Tsirelson's bound for a Bell operator with 4 + 4 observables

Hermitian operators Aᵢ on one system and Bⱼ on another all square to 1. Let E₀ be the least mean of H over all such operators and all states. Does the bound for numbers ±1 still hold?
  (a) H = A₁(B₁ + B₂ + B₃) + A₂(B₁ − B₂ − B₃) + A₃(B₁ − B₄) + A₄(B₂ − B₃ + B₄)
  (b) H = A₁(B₁ + B₂ + B₃) + A₂(B₁ − B₂ + B₃) + A₃(B₁ + B₄) + A₄(B₂ + B₃ − B₄)
  (c) H = A₁(B₁ + 2B₂ + B₃) + A₂(B₁ − 2B₂ + B₃) + A₃(B₁ − B₄) + A₄(B₂ − B₃ − B₄)
  (d) H = A₁(3B₁ + 2B₂ + 2B₃) + A₂(B₁ − B₂ − 3B₃) + A₃(B₁ − B₄) + A₄(B₂ + 2B₃ + 3B₄)

Bounds are rounded outwards (lower ones down, upper ones up). Percentages come from the rounded numbers as printed.

(a) Write H = Σ AᵢCᵢ. With numbers ±1, the best A's give −Σ|Cᵢ|, and B₁ = 1 loses nothing. The signs of the B's give Σ|Cᵢ| = 5 for ++++, 7 for +++−, 5 for ++−+, 5 for ++−−, 3 for +−++, 7 for +−+−, 5 for +−−+, 7 for +−−−. So classically H ≥ −7.

For operators, with braces for anticommutators,
  C₁² = 3 + {B₁, B₂} + {B₁, B₃} + {B₂, B₃}
  C₂² = 3 − {B₁, B₂} − {B₁, B₃} + {B₂, B₃}
  C₃² = 2 − {B₁, B₄}
  C₄² = 3 − {B₂, B₃} + {B₂, B₄} − {B₃, B₄}
Weights are chosen roughly in proportion to 1/√⟨Cᵢ²⟩ at a numerical minimum of ⟨H⟩. The anticommutators cancel or fit into squares: W = C₁² + C₂² + C₃² + C₄² = 11 − {B₁, B₄} + {B₂, B₃} + {B₂, B₄} − {B₃, B₄} = 16 − [(B₁ + B₄)² + (B₂ − B₃ − B₄)²] ≤ 16. As ⟨AᵢCᵢ⟩² ≤ ⟨Cᵢ²⟩, Cauchy–Schwarz gives ⟨H⟩² ≤ (1 + 1 + 1 + 1)·16 = 64, and E₀ ≥ −8.

In a singlet, spin components along unit vectors a and b have the mean product −a·b, so an Aᵢ along Cᵢ gives minus its length. With Pauli matrices Z and X, take B₁ = Z, B₂ = −(1/2)Z − (√3/2)X, B₃ = (1/2)Z − (√3/2)X, B₄ = −Z. Then
  C₁ = Z − √3 X, of length 2
  C₂ = Z + √3 X, of length 2
  C₃ = 2Z, of length 2
  C₄ = −2Z, of length 2
and ⟨H⟩ = −8, which breaks the classical bound. The bounds meet, so E₀ = −8.

(b) The signs of the B's give Σ|Cᵢ| = 7 for ++++, 7 for +++−, 5 for ++−+, 3 for ++−−, 7 for +−++, 5 for +−+−, 7 for +−−+, 3 for +−−−. So classically H ≥ −7.

For operators,
  C₁² = 3 + {B₁, B₂} + {B₁, B₃} + {B₂, B₃}
  C₂² = 3 − {B₁, B₂} + {B₁, B₃} − {B₂, B₃}
  C₃² = 2 + {B₁, B₄}
  C₄² = 3 + {B₂, B₃} − {B₂, B₄} − {B₃, B₄}
Then W = 4C₁² + 5C₂² + 6C₃² + 4C₄² = 51 − {B₁, B₂} + 9{B₁, B₃} + 6{B₁, B₄} + 3{B₂, B₃} − 4{B₂, B₄} − 4{B₃, B₄} = 84 − [(1/2)(−3B₁ + 2B₂ + 2B₃ + 4B₄)² + (1/4)(4B₁ + 4B₂ − 5B₃)² + (1/6)(3B₁ − 2B₃)² + (1/12)B₃²] ≤ 84. So ⟨H⟩² ≤ (1/4 + 1/5 + 1/6 + 1/4)·84 = 364/5, and E₀ ≥ −8.5323.

Take B₁ = Z, B₂ = X, B₃ = (4/5)Z + (3/5)X, B₄ = (3/5)Z − (4/5)X. Then
  C₁ = (9/5)Z + (8/5)X, of length √145/5
  C₂ = (9/5)Z − (2/5)X, of length √85/5
  C₃ = (8/5)Z − (4/5)X, of length 4√5/5
  C₄ = (1/5)Z + (12/5)X, of length √145/5
and ⟨H⟩ ≤ −8.4494, which breaks the classical bound.

Hence −8.5323 ≤ E₀ ≤ −8.4494, a gap of 5.7% of the trial state's violation of the classical bound (8.4494 − 7 = 1.4494).

(c) The signs of the B's give Σ|Cᵢ| = 5 for ++++, 7 for +++−, 5 for ++−+, 9 for ++−−, 7 for +−++, 7 for +−+−, 5 for +−−+, 7 for +−−−. So classically H ≥ −9.

For operators,
  C₁² = 6 + 2{B₁, B₂} + {B₁, B₃} + 2{B₂, B₃}
  C₂² = 6 − 2{B₁, B₂} + {B₁, B₃} − 2{B₂, B₃}
  C₃² = 2 − {B₁, B₄}
  C₄² = 3 − {B₂, B₃} − {B₂, B₄} + {B₃, B₄}
Then W = 3C₁² + 3C₂² + 4C₃² + 3C₄² = 53 + 6{B₁, B₃} − 4{B₁, B₄} − 3{B₂, B₃} − 3{B₂, B₄} + 3{B₃, B₄} = 77 − [(1/5)(5B₁ − 6B₃ + 4B₄)² + (1/5)(5B₂ + 3B₃ + 3B₄)²] ≤ 77. So ⟨H⟩² ≤ (1/3 + 1/3 + 1/4 + 1/3)·77 = 385/4, and E₀ ≥ −√385/2 ≥ −9.8108.

Take B₁ = Z, B₂ = (1/2)Z + (√3/2)X, B₃ = (1/2)Z − (√3/2)X, B₄ = −(1/2)Z − (√3/2)X. Then
  C₁ = (5/2)Z + (√3/2)X, of length √7
  C₂ = (1/2)Z − (3√3/2)X, of length √7
  C₃ = (3/2)Z + (√3/2)X, of length √3
  C₄ = (1/2)Z + (3√3/2)X, of length √7
and ⟨H⟩ = −√3 − 3√7 ≤ −9.6693, which breaks the classical bound.

Hence −9.8108 ≤ E₀ ≤ −9.6693, a gap of 21% of the trial state's violation of the classical bound (9.6693 − 9 = 0.6693).

(d) The signs of the B's give Σ|Cᵢ| = 16 for ++++, 12 for +++−, 8 for ++−+, 12 for ++−−, 8 for +−++, 8 for +−+−, 6 for +−−+, 14 for +−−−. So classically H ≥ −16.

For operators,
  C₁² = 17 + 6{B₁, B₂} + 6{B₁, B₃} + 4{B₂, B₃}
  C₂² = 11 − {B₁, B₂} − 3{B₁, B₃} + 3{B₂, B₃}
  C₃² = 2 − {B₁, B₄}
  C₄² = 14 + 2{B₂, B₃} + 3{B₂, B₄} + 6{B₃, B₄}
Then W = C₁² + 2C₂² + 4C₃² + C₄² = 61 + 4{B₁, B₂} − 4{B₁, B₄} + 12{B₂, B₃} + 3{B₂, B₄} + 6{B₃, B₄} = 106 − [(1/3)(3B₁ − 4B₂ + 4B₄)² + 2(−2B₂ + 3B₃ − B₄)² + (5/3)(B₂ − B₄)²] ≤ 106. So ⟨H⟩² ≤ (1 + 1/2 + 1/4 + 1)·106 = 583/2, and E₀ ≥ −√1166/2 ≥ −17.0734.

Take B₁ = Z, B₂ = (3/5)Z + (4/5)X, B₃ = (3/5)Z + (4/5)X, B₄ = X. Then
  C₁ = (27/5)Z + (16/5)X, of length √985/5
  C₂ = −(7/5)Z − (16/5)X, of length √305/5
  C₃ = Z − X, of length √2
  C₄ = (9/5)Z + (27/5)X, of length 9√10/5
and ⟨H⟩ ≤ −16.8761, which breaks the classical bound.

Hence −17.0734 ≤ E₀ ≤ −16.8761, a gap of 23% of the trial state's violation of the classical bound (16.8761 − 16 = 0.8761).